Two-sided Dirac bounds for a muon bound to a hollow Gd nucleus

In the continuum in three dimensions (ħ = c = 1, unit mass), the radial Dirac equations are G′ + κG/r = (1 + E − V)F and F′ − κF/r = (1 − E + V)G, with V = −0.467/2.7 for r < 2.7 and −0.467/r beyond. This models a fixed nucleus with Z = 64, with rounded parameters and no other forces, and mc² is taken as 105.7 MeV. Bound the lowest level above −1 for κ = −3 (3d5/2), κ = 2 (3d3/2) and κ = −4 (4f7/2). Errors are relative to the binding energy 1 − E.

Bounds are rounded outwards (lower ones down, upper ones up). Errors come from the printed numbers.

Eliminating F shows that Q = ∫[(G′ + κG/r)²/(1 + E − V) + (1 − E + V)G²] dr vanishes on an eigenfunction. Its denominator is positive for E > −1, as V ≤ 0. Completing the square with any guess y(r) for −F/G gives Q ≥ ∫(1 + y²)(L − E)G² dr, where L = V + (1 − y² + y′ − 2κy/r)/(1 + y²). So E ≥ inf L. Since Q falls as E rises, any G with Q < 0 at a trial energy under 1 puts a level below it (Talman's minimax). Averages are taken in G². From a simple start, and with coefficients from convex optimization, each step adds the term that does best and can be rounded and proved in interval arithmetic, with near ties going to the shorter formula. A few of the others, picked by rank, are compared with it, using unrounded and uncertified optima. The tables give L at a few radii, the lower bound's error, and the time to round and prove it. Errors are measured from the middle of a validated node count's interval.

Take κ = −3 (3d5/2). As V ≥ −0.467/r, E ≥ √(1 − (0.467/3)²) ≥ 0.9878096 (0.0087%).
1. With y = 0.0783107, y′ + 6y/r = 0.4698642/r and L ≥ 0.9878096, tightest at r = ∞.
A node count gives 0.987810655 < E < 0.987810657.
step | L(7) | L(14) | L(21) | L(31) | L(50) | error | time
1 | 0.9878097 | 0.9878096 | 0.9878096 | 0.9878096 | 0.9878096 | 0.0087% | 10 ms
G = r³ e^(−0.16r) has ⟨V⟩ ≈ −0.024905583 and ⟨0.16²/(1.987814 − V)⟩ ≈ 0.012719493, whose sum is below −0.012186, so E ≤ 0.987814 (0.027%). G = r^2.96 e^(−0.155r) has ⟨V⟩ ≈ −0.0244533206 and ⟨(0.04/r + 0.155)²/(1.9878109 − V)⟩ ≈ 0.0122641545, whose sum is below −0.0121891, so E ≤ 0.9878109 (0.0020%). The Schrödinger equation gives about 0.9878848, rest mass included, which these bounds exclude even without the node count.

Take κ = 2 (3d3/2).
1. With y = −2.29/r + 0.071, y′ − 4y/r = 11.45/r² − 0.284/r and L ≥ 0.98725, tightest at r ≈ 18.
2. Adding r/(25 + r²) removes 96% of the error. That gain would be 99% as large with r/(1 + r). With y = −2.243/r + 0.0782 − 0.226r/(25 + r²), y′ − 4y/r = 11.215/r² − 0.3128/r + 1.13(15 + r²)/(25 + r²)² and L ≥ 0.987643, tightest at r ≈ 12 and 25.
3. Adding r e^(−0.5r) removes 60% of the error. That gain would be 62% as large with e^(−r). With y = −2.21/r + 0.0784 − 0.2668r/(25 + r²) − 0.009r e^(−0.5r), y′ − 4y/r = 11.05/r² − 0.3136/r + 1.334(15 + r²)/(25 + r²)² + 0.0045(6 + r)e^(−0.5r) and L ≥ 0.9876534, tightest at r ≈ 27.
A node count gives 0.987660347 < E < 0.987660348.
step | L(7) | L(13) | L(21) | L(30) | L(50) | error | time
1 | 0.99136 | 0.98761 | 0.98729 | 0.98763 | 0.98829 | 3.3% | 0.1 s
2 | 0.987911 | 0.987645 | 0.987646 | 0.987646 | 0.987672 | 0.14% | 0.3 s
3 | 0.9876771 | 0.9876572 | 0.9876537 | 0.9876536 | 0.9876644 | 0.056% | 0.3 s
G = r³ e^(−0.16r) has ⟨V⟩ ≈ −0.024905583 and ⟨(5/r − 0.16)²/(1.9876627 − V)⟩ ≈ 0.012568246, whose sum is below −0.0123373, so E ≤ 0.9876627 (0.019%). G = r^2.92 e^(−0.156r) has ⟨V⟩ ≈ −0.0249479666 and ⟨(4.92/r − 0.156)²/(1.9876606 − V)⟩ ≈ 0.0126085025, whose sum is below −0.0123394, so E ≤ 0.9876606 (0.0020%).

Take κ = −4 (4f7/2). As V ≥ −0.467/r, E ≥ √(1 − (0.467/4)²) ≥ 0.99316133508 (9.8×10⁻⁶%).
1. With y = 0.0585753 − 0.000000012r/(2 + r), y′ + 8y/r = 0.4686024/r − 0.000000024(9 + 4r)/(2 + r)² and L ≥ 0.99316133506, tightest at r ≈ 39.
A node count gives 0.9931613357 < E < 0.9931613358.
step | L(10) | L(25) | L(37) | L(51) | L(70) | error | time
1 | 0.99316133582 | 0.99316133509 | 0.99316133506 | 0.99316133507 | 0.99316133508 | 0.000010% | 0.1 s
G = r⁴ e^(−0.12r) has ⟨V⟩ ≈ −0.014009999 and ⟨0.12²/(1.9931644 − V)⟩ ≈ 0.007174314, whose sum is below −0.0068356, so E ≤ 0.9931644 (0.045%). G = r^3.98 e^(−0.117r) has ⟨V⟩ ≈ −0.013728391312 and ⟨(0.02/r + 0.117)²/(1.99316134 − V)⟩ ≈ 0.006889730934, whose sum is below −0.00683866, so E ≤ 0.99316134 (0.000062%).

Without the node counts, the best bounds above put E(2) − E(−3) between −0.01665 and −0.01574 MeV, which fixes the sign of this spin–orbit splitting, and E(−4) − E(2) between 0.58142 and 0.58219 MeV.